Effective mass along ∇x from the ground state's density, in a tetragonal lattice with space group P4/nmm

In the infinite continuum, H = −∇² + (∇²√ρ)/√ρ has ground state √ρ, where

ρ = 1 + 0.3 C₁ + 0.4 C₂ − 0.6 C₃
C₁ = cos z
C₂ = sin x sin y
C₃ = sin x sin z + sin y sin z

The coordinates are the phases of the reciprocal basis vectors, in which ∇² = ∂x² + ∂y² + 1.5∂z². For small k along ∇x the lowest band is φ|k|². Bound φ = m/m*, which is also a mean-field condensate's superfluid fraction at this density.

Bounds are rounded outwards (lower ones down, upper ones up). Percentages come from the printed numbers.

For periodic u, the state √ρ exp(iκ(x + u)) has energy κ²J, where J = ⟨ρ|∇(x + u)|²⟩ is a mean over the cell. The best u is exact to order κ², so φ = min J. Subdividing the cell proves 0.16 ≤ ρ ≤ 2.64, so φ ≥ 0.16. By Cauchy–Schwarz, any conserved current also gives a lower bound. A uniform one gives φ ≥ 1/⟨1/ρ⟩ ≥ 0.74, and straight streamlines (Leggett) the mean of each line's harmonic mean, φ ≥ 0.87. At fixed x, ρ averages to 1, so no u(x) improves on φ ≤ 1.

Any u has a residual r = ∇·ρ∇(x + u), and correcting it would lower J by exactly ⟨r (−∇·ρ∇)⁻¹ r⟩. Replacing ρ there by its extremes puts the minimum between J − R/0.16 and J − R/2.64, where R = ⟨r (−∇²)⁻¹ r⟩. These ten waves are needed, with −∇²f = tf:

wave | t | mean square
f₁ = cos x sin y | 2 | 1/4
f₂ = cos x sin z | 2.5 | 1/4
f₃ = cos x sin y cos z | 3.5 | 1/8
f₄ = sin 2x | 4 | 1/2
f₅ = sin 2x sin y sin z | 6.5 | 1/8
f₆ = cos x cos 2y sin z | 6.5 | 1/8
f₇ = cos x sin 2z | 7 | 1/4
f₈ = sin 2x cos 2y | 8 | 1/4
f₉ = cos x sin y cos 2z | 8 | 1/8
f₁₀ = sin 2x cos 2z | 10 | 1/4

∇x·∇C₁ = 0, ∇x·∇C₂ = f₁ and ∇x·∇C₃ = f₂. So u = 0 has r = 0.4 f₁ − 0.6 f₂ and R = 0.4²×(1/4)/2 + 0.6²×(1/4)/2.5 ≈ 0.05600, giving 0.650 ≤ φ ≤ 0.979, which gains nothing from below. Next vary u in f₁ and f₂.

−∇·(C₁∇f₁) = 2 f₃
−∇·(C₂∇f₁) = (1/2) f₄ − f₈
−∇·(C₃∇f₁) = (1/2) f₂ + (3/2) f₅ − (3/2) f₆
−∇·(C₁∇f₂) = 2 f₇
−∇·(C₂∇f₂) = (7/4) f₅
−∇·(C₃∇f₂) = (1/2) f₁ + (1/2) f₄ − 2 f₉ − (5/4) f₁₀

With coefficients c₁ and c₂, J = 1 − 0.2 c₁ + 0.3 c₂ + 0.5 c₁² − 0.15 c₁c₂ + 0.625 c₂². Near its minimum, u = 0.17 f₁ − 0.22 f₂ has J ≈ 0.9503 and
r = −0.006 f₁ + 0.001 f₂ − 0.102 f₃ − 0.1 f₄ + 0.307 f₅ − 0.153 f₆ + 0.132 f₇ + 0.068 f₈ + 0.264 f₉ + 0.165 f₁₀.
Then R ≈ 0.00643 (its largest parts being 28% from f₅, 19% from f₄ and 17% from f₉), so 0.910 ≤ φ ≤ 0.948. The best u has the symmetry of ∇x·∇ρ, and all such waves up to a cutoff give:

symmetrized waves in u | J ≤ | φ ≥ | φ ≤ | width/(1 − φ) | time
2 with t ≤ 2.5 | 0.951 | 0.910 | 0.948 | 68% | 0.7 ms
5 with t ≤ 5.5 | 0.949 | 0.920 | 0.947 | 48% | 0.6 ms
11 with t ≤ 9.5 | 0.9453 | 0.9392 | 0.9449 | 10% | 0.4 ms
25 with t ≤ 15.5 | 0.9444 | 0.9430 | 0.9443 | 2.3% | 0.8 ms
56 with t ≤ 26 | 0.94413 | 0.94388 | 0.94411 | 0.41% | 1 ms
125 with t ≤ 43 | 0.944082 | 0.944063 | 0.944081 | 0.032% | 2 ms
279 with t ≤ 74.5 | 0.9440780 | 0.9440754 | 0.9440778 | 0.0043% | 6 ms
611 with t ≤ 126.5 | 0.94407743 | 0.94407732 | 0.94407742 | 0.00018% | 20 ms

So 1.05923516 ≤ m*/m ≤ 1.05923528. Second order in ρ − 1 gives 1 − 0.05600, which is provably too low, by about 0.14% of 1 − φ. Along ∇z, φ lies in [0.8311, 0.8312], so that direction is heavier.

Changing the modulation gives:

ρ | second order | certified φ
1 + 0.15 C₁ + 0.2 C₂ − 0.3 C₃ | 0.9860 | [0.9864, 0.9865]
1 − 0.15 C₁ − 0.2 C₂ + 0.3 C₃ | 0.9860 | [0.9841, 0.9842]
1 + 0.4 C₂ − 0.6 C₃ | 0.9440 | [0.9456, 0.9457]
1 + 0.3 C₁ + 0.4 C₂ | 0.9800 | [0.9789, 0.9790]